Electrons at fillings 1/5, 2/5 and 4/7 of graphene's N = 1 Landau level, near a stronger dielectric

Spin-polarized electrons on the infinite plane are confined to graphene's N = 1 Landau level, with ν particles per flux quantum. Lengths are in magnetic lengths ℓ, and energies in e²/ℓ. A half-space with 9 times the host's permittivity begins at distance 3, which gives each unit charge an image −0.8. The pair potential is v(r) = 1/r − 0.8/√(r² + 36), with transform v̂(k) = 2π(1 − 0.8 exp(−6k))/k. The level's form factor is F = 1 − (1/4)x, with x = k². We bound ε, the least interaction energy per particle less the uniform mean field, in this projected model.

Bounds are rounded outwards: lower ones and their terms down, and upper ones (the trial states' energies) up. Gaps and percentages come from the printed numbers.

The guiding centres Rⱼ have a structure factor s = ⟨|Σⱼ exp(ik·Rⱼ)|²⟩/N ≥ 0, averaged over angles and without the mean density's peak. Write x = k² and [f] = ∫s f exp(−x/2) dx. A particle has on average aₘ = 2ν − 2(−1)ᵐ + [Lₘ] ≥ 0 partners of relative angular momentum m, with Laguerre's Lₘ(x). The statistics make aₘ = 0 for even m. Pairs of holes can't be negative in number either, so aₘ ≥ 8 − 4/ν for odd m. With U = (1 − (1/4)x)² v̂/(4π), ε = ε₀ + [U]/2, where ε₀ = −½∫U exp(−x/2) dx = −0.36742, rounded down. Since s ≥ 0, any W ≤ U has [W] ≤ [U]. A certificate is a W whose moment the constraints bound from below. Interval arithmetic proves each inequality for all x > 0.

Those are the pair constraints. For three-fermion operators O, ⟨O†O + OO†⟩ ≥ 0 gives matrix conditions on the same unknowns. T2 is for a pair with odd m and a hole with angular momentum j about it, up to some m + j. Its diagonal is aₘ/4 + [ψ] ≥ 1, where ψ = 2(i!/(i + l)!) xˡ Lᵢ⁽ˡ⁾(x)² exp(−x/2), i = min(m, j) and l = |m − j|. T1 is for three particles, up to some total angular momentum, and starts with 3a₁ + a₃ ≥ 16 − 16/(3ν).

ν = 1/5.
W = 0.285L₀ + 0.135L₁ + 0.059L₂ + 0.014L₃ = 0.493 − 0.295x + 0.101x²/2 − 0.014x³/6 ≤ U

x | 0.5 | 1 | 1.8 | 4 | 7.6 | 10 | 15
U | 0.5352 | 0.2807 | 0.1127 | 0 | 0.1469 | 0.3558 | 0.9763
W | 0.3578 | 0.2462 | 0.1120 | −0.0283 | 0.1436 | 0.2597 | −0.4445

So [W] = 0.39 − 0.986ν + 0.135a₁ + 0.014a₃, and ε ≥ −0.36742 + 0.09640 = −0.27102.

ν = 2/5.
W = 0.2221L₀ + 0.0956L₁ + 0.0422L₂ + 0.0079L₃ − 0.0001L₄ = 0.3677 − 0.2033x + 0.0653x²/2 − 0.0075x³/6 − 0.0001x⁴/24 ≤ U

x | 0.5 | 1 | 2 | 2.8 | 4 | 7.2 | 10 | 15
U | 0.5352 | 0.2807 | 0.0884 | 0.0269 | 0 | 0.1193 | 0.3558 | 0.9763
W | 0.2741 | 0.1958 | 0.0816 | 0.0267 | −0.0042 | 0.1188 | 0.3080 | 0.2348

So [W] ≥ 0.04830 + 0.0719a₁ + 0.0079(3a₁ + a₃ − 8/3), and ε ≥ −0.36742 + 0.02415 = −0.34327.

ν = 4/7.
W = 0.2227L₀ + 0.0962L₁ + 0.0428L₂ + 0.009L₃ = 0.3707 − 0.2088x + 0.0698x²/2 − 0.009x³/6 ≤ U

x | 0.5 | 1 | 2 | 2.9 | 4 | 6.4 | 10 | 15
U | 0.5352 | 0.2807 | 0.0884 | 0.0222 | 0 | 0.0712 | 0.3558 | 0.9763
W | 0.2748 | 0.1953 | 0.0807 | 0.0221 | −0.0021 | 0.0707 | 0.2727 | 0.0287

So [W] ≥ 0.02614 + 0.0692(a₁ − 1) + 0.009(3a₁ + a₃ − 20/3), and ε ≥ −0.36742 + 0.01307 = −0.35435.

Upper bounds come from Hartree–Fock states. Uniform occupation gives νε₀, and each density wave adds its direct energy less its exchange. One crystal that converged poorly is left out.

State | ν = 1/5 | ν = 2/5 | ν = 4/7
uniform occupation | −0.0734 | −0.1469 | −0.2099
stripes | −0.2055 (period 4.9) | −0.2713 (period 4.1) | −0.2997 (period 4.1)
triangular Wigner crystal | −0.2436 | −0.2924 | −0.3130 (of holes)
triangular crystal of 2-particle bubbles | – | −0.2658 | −0.2976 (of holes)
triangular crystal of 3-particle bubbles | – | −0.2308 | −0.2753 (of holes)

Optimized lower bounds follow, first from the pair constraints up to a given m, and last with one group of them left out.

Constraints | ν = 1/5 | ν = 2/5 | ν = 4/7 | Time
s ≥ 0 alone | −0.3675 | −0.3675 | −0.3675 | –
m ≤ 1 | −0.3319 | −0.3629 | −0.3657 | 0.05 s
m ≤ 3 | −0.2703 | −0.3493 | −0.3593 | 0.09 s
m ≤ 5 | −0.2613 | −0.3460 | −0.3565 | 0.05 s
m ≤ 7 | −0.2599 | −0.3459 | −0.3565 | 0.07 s
m ≤ 11 | −0.2599 | −0.3447 | −0.3558 | 0.1 s
m ≤ 15 | −0.2597 | −0.3447 | −0.3558 | 0.1 s
m ≤ 19 | −0.2595 | −0.3447 | −0.3558 | 0.2 s
pairs and T1 to 15 | −0.2595 | −0.3414 | −0.3528 | 0.3 s
pairs and T2 to 4 | −0.2595 | −0.3447 | −0.3555 | 0.2 s
pairs and T2 to 10 | −0.2591 | −0.3331 | −0.3429 | 0.5 s
pairs and T1 to 15 and T2 to 16 | −0.2578 | −0.3315 | −0.3418 | 1.5 s
m ≤ 19 without the statistics' zeros | −0.2597 | −0.3489 | −0.3580 | –
m ≤ 19 without aₘ ≥ 0 | −0.3604 | −0.3621 | −0.3558 | –
m ≤ 19 without hole pairs | – | – | −0.3636 | –

With gaps relative to the best trial state's gain over uniform occupation:
At ν = 1/5, −0.2578 ≤ ε ≤ −0.2436 (8.3%); T1 and T2 close 11% of the gap that pairs leave.
At ν = 2/5, −0.3315 ≤ ε ≤ −0.2924 (27%); T1 and T2 close 25% of the gap that pairs leave.
At ν = 4/7, −0.3418 ≤ ε ≤ −0.3130 (28%); T1 and T2 close 33% of the gap that pairs leave.

The first amplitudes at the relaxations' optima are uncertified, and 0 means under 0.0005.

m | 1 | 3 | 5 | 7
pseudopotential Vₘ | 0.372 | 0.183 | 0.121 | 0.0919
ν = 1/5: aₘ with pair constraints | 0 | 0 | 0 | 0.83
with T1 and T2 | 0 | 0 | 0.33 | 1.17
in the best trial state | 0.01 | 0.17 | 0.71 | 1.38
ν = 2/5: aₘ with pair constraints | 0 | 2.04 | 4.32 | 0.12
with T1 and T2 | 0.06 | 2.94 | 1.83 | 0.80
in the best trial state | 0.58 | 2.01 | 2.11 | 1.28
ν = 4/7: aₘ with pair constraints | 1.00 | 3.17 | 3.74 | 1.00
with T1 and T2 | 1.18 | 3.27 | 2.40 | 1.70
in the best trial state | 1.56 | 2.66 | 2.56 | 1.95